How small can U⁴⁺ be?

The uranium ion U⁴⁺ has 88 electrons and a fixed nucleus, with H = Σᵢ(−½∇ᵢ² − 92/rᵢ) + W (continuum, nonrelativistic, atomic units), where W sums 1/rᵢⱼ over 3828 pairs. What do bounds on energies prove about ⟨Σrᵢ⟩, ⟨Σrᵢ²⟩ and ⟨Σ1/rᵢ²⟩ in an exact ground state, of energy E?

Bounds are rounded outwards (lower ones down, upper ones up), as are the two percentages that pin ⟨Σ1/rᵢ²⟩. The gap and percentages come from the printed numbers.

The Hartree–Fock determinant [Rn] 5f² ³H gives E ≤ −25661. So for an observable A and any number t, a lower bound L on H + tA gives, in the ground state, t⟨A⟩ ≥ L − E ≥ L + 25661. Smearing the 88 electrons to Gaussians of width s lowers their repulsion, and their difference from a screening charge (charges q shaped like exp(−r²/a²)) has a positive Coulomb energy. Dropping that square gives Onsager's inequality W ≥ Σᵢu(rᵢ) − D, with u(r) = maxₛ[Σq erf(r/√(a² + s²))/r − 1/(√(2π)s)] and D = ΣΣqq′/√(π(a² + a′²)). That leaves independent electrons, whose lowest levels we add up. At t = 0, (q, a) = (3.8, 0.023), (15.6, 0.086), (37.9, 0.27), (29.3, 0.85) gives D ≤ 9766.58 (the unrounded sum of self-energies near 250, 1129, 2122, 403 and cross terms near 751, 600, 148, 2354, 604, 1405). At a few radii, with one term for each Gaussian and the smeared electron's self-energy last, adding the terms as rounded:

r | best s | u(r) | screened charge 92 − ru
0.01 | 0.012 | 157 + 202 + 158 + 39 − 33 = 523 | 86.8
0.03 | 0.017 | 109 + 193 + 157 + 39 − 23 = 475 | 77.8
0.1 | 0.035 | 38.0 + 136.1 + 150.3 + 38.7 − 11.4 = 351.7 | 56.8
0.3 | 0.084 | 12.7 + 52.0 + 109.5 + 37.2 − 4.7 = 206.7 | 30.0
1 | 0.30 | 3.80 + 15.60 + 37.88 + 25.88 − 1.33 = 81.83 | 10.2
3 | 1.2 | 1.27 + 5.20 + 12.63 + 9.73 − 0.33 = 28.50 | 6.5

Lower bounds on the filled levels of −½∇² − 92/r + u are 1s² −3724.14, 2s² −652.78, 2p⁶ −633.46, 3s² −167.97, 3p⁶ −158.10, 3d¹⁰ −139.18, 4s² −44.62, 4p⁶ −39.98, 4d¹⁰ −31.20, 4f¹⁴ −19.04, 5s² −11.60, 5p⁶ −9.75, 5d¹⁰ −6.46, 6s² −3.39, 6p⁶ −2.84, 5f² −2.64, so E ≥ −16314.02 − 9766.58 ≥ −26081. That gap, 420 or 1.6% of the upper bound's size, gets divided by t, so t can't be small, while a large t distorts the atom.

The virial theorem puts the kinetic energy at T ≤ 26081. Hardy's inequality gives ⟨Σ1/rᵢ²⟩ ≤ 8T ≤ 208648. Filling oscillator shells, 2 × 1.5 + 6 × 2.5 + 12 × 3.5 + 20 × 4.5 + 30 × 5.5 + 18 × 6.5 = 432, gives ⟨Σrᵢ²⟩ ≥ 432²/2T ≥ 3.5. Filling hydrogenic ones gives ⟨Σ1/rᵢ⟩ ≤ 2√((2/2 + 8/8 + 18/18 + 32/32 + 28/50)T) ≤ 690, so ⟨Σrᵢ⟩ ≥ 88²/690 ≥ 11.2. Adding tA to the one-electron potential, and refitting the screening, gives, around the best t:

A | t | L | ⟨A⟩
Σ1/rᵢ² | −0.02 | −27070 | ≤ 70450
Σ1/rᵢ² | −0.05 | −28998 | ≤ 66740
Σ1/rᵢ² | −0.1 | −35311 | ≤ 96500
Σ1/rᵢ² | 0.03 | −24873 | ≥ 26266
Σ1/rᵢ² | 0.07 | −23600 | ≥ 29442
Σ1/rᵢ² | 0.15 | −21720 | ≥ 26273
Σrᵢ | 50 | −24373 | ≥ 25.7
Σrᵢ | 100 | −22904 | ≥ 27.5
Σrᵢ | 200 | −20254 | ≥ 27.0
Σrᵢ² | 50 | −25115 | ≥ 10.9
Σrᵢ² | 100 | −24423 | ≥ 12.3
Σrᵢ² | 200 | −23296 | ≥ 11.8

With the term 100r², (q, a) = (2.4, 0.018), (9.1, 0.059), (24.8, 0.16), (51.8, 0.41) gives D ≤ 12061.44 and, per electron, the lower bounds 1s² −3678.97, 2s² −610.44, 2p⁶ −590.77, 3s² −128.85, 3p⁶ −118.79, 3d¹⁰ −99.36, 4s² −5.58, 4p⁶ −0.92, 4d¹⁰ 7.84, 4f¹⁴ 19.66, 5s² 42.80, 5p⁶ 45.15, 5d¹⁰ 49.32, 5f¹⁰ 53.99, so H + tA ≥ −12360.92 − 12061.44 ≥ −24423. Hence ⟨Σrᵢ²⟩ ≥ (−24423 + 25661)/100 ≥ 12.3. Compared with t = 0, this filling has 8 more in 5f, with 2 fewer in 6s and 6 fewer in 6p.

With the term 100r, (q, a) = (2.5, 0.019), (9.7, 0.061), (27.1, 0.17), (48.4, 0.42) gives D ≤ 12052.03 and, per electron, the lower bounds 1s² −3677.77, 2s² −603.22, 2p⁶ −584.43, 3s² −114.74, 3p⁶ −105.25, 3d¹⁰ −87.09, 4s² 15.09, 4p⁶ 19.60, 4d¹⁰ 28.04, 4f¹⁴ 39.35, 5s² 63.71, 5p⁶ 65.95, 5d¹⁰ 69.98, 5f¹⁰ 74.74, so H + tA ≥ −10851.04 − 12052.03 ≥ −22904. Hence ⟨Σrᵢ⟩ ≥ (−22904 + 25661)/100 ≥ 27.5.

The term −0.05/r² lowers the effective l of s states to √(¼ − 0.1) − ½ = −0.11. Then (q, a) = (3.6, 0.02), (15, 0.08), (38, 0.26), (30, 0.83) gives D ≤ 9958.72 and, per electron, the lower bounds 1s² −4841.40, 2s² −764.17, 2p⁶ −659.01, 3s² −192.45, 3p⁶ −163.06, 3d¹⁰ −140.70, 4s² −50.95, 4p⁶ −41.02, 4d¹⁰ −31.30, 4f¹⁴ −18.76, 5s² −13.22, 5p⁶ −9.94, 5d¹⁰ −6.41, 6s² −3.71, 6p⁶ −2.87, 5f² −2.55, so H + tA ≥ −19039.04 − 9958.72 ≥ −28998. Hence ⟨Σ1/rᵢ²⟩ ≤ (−28998 + 25661)/(−0.05) ≤ 66740.

For comparison, per electron in the determinant's (not canonical) orbitals:

subshell | ⟨1/r²⟩ | ⟨r⟩ | ⟨r²⟩
1s | 16758 | 0.0164 | 0.000361
2s | 1901 | 0.0687 | 0.00553
2p | 635 | 0.0580 | 0.00406
3s | 446 | 0.171 | 0.0333
3p | 149 | 0.162 | 0.0304
3d | 87.6 | 0.141 | 0.0230
4s | 121 | 0.365 | 0.150
4p | 40.4 | 0.364 | 0.150
4d | 22.7 | 0.361 | 0.149
4f | 13.9 | 0.348 | 0.141
5s | 31.0 | 0.754 | 0.633
5p | 10.1 | 0.786 | 0.691
5d | 4.98 | 0.876 | 0.868
5f | 1.95 | 1.20 | 1.68
6s | 6.15 | 1.65 | 3.02
6p | 1.91 | 1.81 | 3.63
sum over all 88 | 44896 | 46.2 | 50.5

So ⟨Σ1/rᵢ²⟩, of which 1s supplies 75%, is pinned between 65% and 149% of the determinant's value. The bound on ⟨Σrᵢ⟩ reaches 60% (from T alone, 24%), and that on ⟨Σrᵢ²⟩, of which 6p supplies 43%, reaches 24% (from T alone, 6.9%). Neither gets an upper bound, since for t < 0 the energy is unbounded below.